Free energy of the repulsive lattice gas on the simple cubic lattice

The infinite simple cubic lattice has a site at each integer (x,y,z). Bonds join sites that differ by (1,0,0), (0,1,0) or (0,0,1). Each site holds n = 0 or 1 particles. The Boltzmann weight has a factor (2/5)^(nᵢnⱼ) for each bond and (1/2)^nᵢ for each site. Z sums these weights on a box of N sites with free boundaries. Bound p = lim (ln Z)/N, which is −βf per site.

Bounds are rounded outwards (lower ones down, upper ones up). Gaps and percentages come from the printed numbers.

Give the states 0, 1 independent probabilities (5/6, 1/6) on every site. By Gibbs–Bogoliubov, p is at least any state's entropy plus its mean log weight, here 0.45056 + (1/12) ln(2/5) + (1/6) ln(1/2), so p ≥ 0.2586.

Order the sites by z, then y, then x, and write the weight as a product of one factor W per site, which depends on that site and on a few earlier ones, its shield. Summing over the last site turns its W into a number R(shield), and so on backwards, so each site multiplies Z by between min R and max R. Moving a positive factor from some sites in one W to their translates in another leaves p unchanged, and can make R more even. Site 0 is the origin, and its shield is the first k of 1, 2, … = (−1,0,0), (0,−1,0), (0,0,−1), (1,−1,0), (0,1,−1), (1,0,−1), (1,1,−1), (2,−1,0), (0,2,−1), (−1,1,−1), (2,0,−1), (1,2,−1), (2,1,−1), (−2,0,0).

With nothing moved, only the sites that interact with site 0 matter.
W = (2/5)^(n₀n₁ + n₀n₂ + n₀n₃) · (1/2)^n₀, so R(000) = 1 + 1/2 = 3/2, R(001) = R(010) = R(100) = 1 + 1/5 = 6/5, R(011) = R(101) = R(110) = 1 + 2/25 = 27/25, R(111) = 1 + 4/125 = 129/125.
Hence 129/125 ≤ e^p ≤ 3/2, and 0.031 ≤ p ≤ 0.406.

At k = 3, move factors from 1 to 0; 2 to 0 and 3 to 0.
W = (2/5)^(n₀n₁ + n₀n₂ + n₀n₃) · (1/2)^n₀ · (10/11)^(3n₀ − n₁ − n₂ − n₃), so R(000) = 1 + 0.376 = 1.376, R(001) = R(010) = R(100) = 1.100 + 0.165 = 1.265, R(011) = R(101) = R(110) = 1.210 + 0.073 = 1.283, R(111) = 1.331 + 0.032 = 1.363.
Hence, rounding outwards, 1.265 ≤ e^p ≤ 1.376, and 0.235 ≤ p ≤ 0.320.

At k = 5, move factors from 1 to 0; 2 to 0; 3 to 0; 1,2 to 0,4 and 2,3 to 0,5.
W = (2/5)^(n₀n₁ + n₀n₂ + n₀n₃) · (1/2)^n₀ · (22/25)^(3n₀ − n₁ − n₂ − n₃) · (21/20)^(n₀n₄ + n₀n₅ − n₁n₂ − n₂n₃). The 32 sums run from R(00100) = 1.136 + 0.155 = 1.291 to R(00011) = 1 + 0.376 = 1.376.
Hence, rounding outwards, 1.291 ≤ e^p ≤ 1.376, and 0.255 ≤ p ≤ 0.320.

Next, arbitrary moved factors are optimized for each side separately, the lower one by a local search. The upper bound is then the Markov entropy decomposition, which replaces the entropy per site by that of a site given its shield. Gaps are relative to Δ = p + 0.3406, the gain over uniformly random states, which is 0.623 at the midpoint of the best bounds.
k | shield states | p ≥ | p ≤ | gap/Δ | time
3 | 8 | 0.273 | 0.317 | 7.1% | 0.1 s
4 | 16 | 0.274 | 0.296 | 3.5% | 0.1 s
5 | 32 | 0.276 | 0.296 | 3.2% | 0.1 s
6 | 64 | 0.2779 | 0.2844 | 1.0% | 0.2 s
8 | 256 | 0.2779 | 0.2840 | 0.98% | 0.4 s
10 | 1,024 | 0.2802 | 0.2836 | 0.55% | 1 s
12 | 4,096 | 0.2814 | 0.2834 | 0.32% | 4 s
14 | 16,384 | 0.2816 | 0.2834 | 0.29% | 33 s

Adding (1,0,−1) at k = 6 divides the gap by 3.1, while adding (0,1,−1) at k = 5 removes 9.1% of it. The Bethe approximation, 0.2816, is not excluded by the bounds. At k = 8, the upper bound is 0.406 with nothing moved, 0.3170 with one-site factors, 0.2849 with pairs and 0.2840 with triples, as with all factors.

The local distribution that attains the k = 14 upper bound has, uncertified, ⟨nᵢnⱼ⟩ = 0.016 and ⟨nᵢ⟩ = 0.188, against 0.028 and 0.167 in the product state. With the weight (1/2)^(nᵢ) changed to w^(nᵢ), w = 5/11 gives p ≤ 0.2658 and w = 11/20 gives p ≤ 0.3017. As p is convex in ln w, with slope ⟨nᵢ⟩, chords to p ≥ 0.2816 prove 0.165 ≤ ⟨nᵢ⟩ ≤ 0.211, averaged over sites.